A particle in a polyiamond of 24 triangles

·· ·· ▲A ·· ▲B ▼C ··
▼D ▲E ▼F ▲G ▼H ▲I ··
·· ▼J ▲K ▼L ▲M ▼N ··
▼O ▲P ▼Q ▲R ▼S ▲T ▼U
·· ▼V ·· ▼W ▲X ·· ··

These equilateral triangles of side 1 are joined along their common edges. Bound the lowest eigenvalue λ₁ of the continuum −∇² with hard walls. How fast do the bounds converge?

Bounds are rounded outwards (lower ones down, upper ones up), and the tabulated levels μ are rounded down. Gaps and errors come from the printed numbers.

The area is 6√3, so Faber–Krahn gives λ₁ ≥ 1.748. Along the three lattice directions, chord lengths ℓ are at most (5, 4, 4) in Q; (5, 4, 3) in G, K and L; (4, 4, 3) in R and S. Each chord costs at least π²/ℓ², |∇ψ|² is 2/3 of the three squared derivatives' sum, and no triangle, listed or not, has a smaller Σ1/ℓ² than the first, so λ₁ ≥ (2π²/3)(1/25 + 1/16 + 1/16) ≥ 1.085.

Crouzeix–Raviart functions are linear on each triangle and match only at edge midpoints. Their lowest level μ obeys μu = 16u − 4s, where s sums u over the other edges of an edge's two triangles. By Collatz–Wielandt, the largest s/u for any positive u on the 26 inner edges bounds μ from below:

edge | u | s | s/u ≤
AF | 30 | 42 + 60 = 102 | 3.400
BC | 9 | 28 | 3.112
BH | 28 | 9 + 57 + 31 = 97 | 3.465
DE | 22 | 42 + 34 = 76 | 3.455
EF | 42 | 30 + 22 + 34 + 60 = 146 | 3.477
EJ | 34 | 22 + 42 + 53 = 117 | 3.442
FG | 60 | 30 + 42 + 57 + 80 = 209 | 3.484
GH | 57 | 28 + 60 + 80 + 31 = 199 | 3.492
GL | 80 | 60 + 57 + 81 + 78 = 276 | 3.450
HI | 31 | 28 + 57 + 23 = 108 | 3.484
IN | 23 | 31 + 47 = 78 | 3.392
JK | 53 | 34 + 81 + 70 = 185 | 3.491
KL | 81 | 80 + 53 + 70 + 78 = 281 | 3.470
KQ | 70 | 53 + 81 + 49 + 61 = 244 | 3.486
LM | 78 | 80 + 81 + 47 + 63 = 271 | 3.475
MN | 47 | 23 + 78 + 63 = 164 | 3.490
MS | 63 | 78 + 47 + 57 + 38 = 220 | 3.493
OP | 20 | 49 + 20 = 69 | 3.450
PQ | 49 | 70 + 20 + 20 + 61 = 171 | 3.490
PV | 20 | 20 + 49 = 69 | 3.450
QR | 61 | 70 + 49 + 57 + 37 = 213 | 3.492
RS | 57 | 63 + 61 + 37 + 38 = 199 | 3.492
RW | 37 | 61 + 57 + 11 = 129 | 3.487
ST | 38 | 63 + 57 + 11 = 131 | 3.448
TU | 11 | 38 | 3.455
WX | 11 | 37 | 3.364

So μ ≥ 16 − 4×220/63 = 128/63, from MS. Liu's bound 1/λ₁ ≤ 1/μ + (0.1893h)² allows for what such functions miss on triangles of side h. With h = 1 it gives λ₁ ≥ 1.893. From above, take a continuous piecewise linear ψ with these values on the lattice with h = 1/2, where dots lie on the wall:

             ·       ·   ·   ·
           ·   ·   ·   1   ·
 ·   ·   ·   4   ·   4   ·
   ·   3   9  12  12   8   ·
     ·   8  16  19  15   7   ·
       ·  11  19  19  11   ·
 ·   ·   ·  12  17  12   ·   ·   ·
   ·   1   5  10  10   5   1   ·
     ·   1   ·   4   ·   ·   ·
       ·   ·   ·   1   ·
         ·       ·   ·   ·

With Σψ² = 3241 and Σψψ′ = 7979 over neighbouring pairs, λ₁ ≤ 32(9723 − 7979)/(9723 + 7979) ≤ 3.153. On finer meshes, the same two methods give:

h | edges | μ | lower | upper | gap/upper | time
1/2 | 124 | 2.4809 | 2.4269 | 3.1437 | 23% | 8 ms
1/4 | 536 | 2.6426 | 2.6270 | 2.8967 | 9.3% | 10 ms
1/8 | 2224 | 2.70963 | 2.7055 | 2.8120 | 3.8% | 30 ms
1/16 | 9056 | 2.73757 | 2.73652 | 2.77997 | 1.6% | 0.4 s (also bounding λ₂ to λ₅)

Given λ₂ ≥ 5.81 from the last mesh, Lehmann–Goerisch with 2913 quartic functions narrows this to 2.75802 ≤ λ₁ ≤ 2.75822.

Against λ₁ ≈ 2.75812, halving h divides the lower bound's error by 2.53, 2.49 and 2.44 in turn, and the upper bound's by 2.78, 2.57 and 2.47. The widest corners are 300°, where ψ grows as r^(3/5), so the factor should tend to 2^(6/5) = 2.30 rather than 4.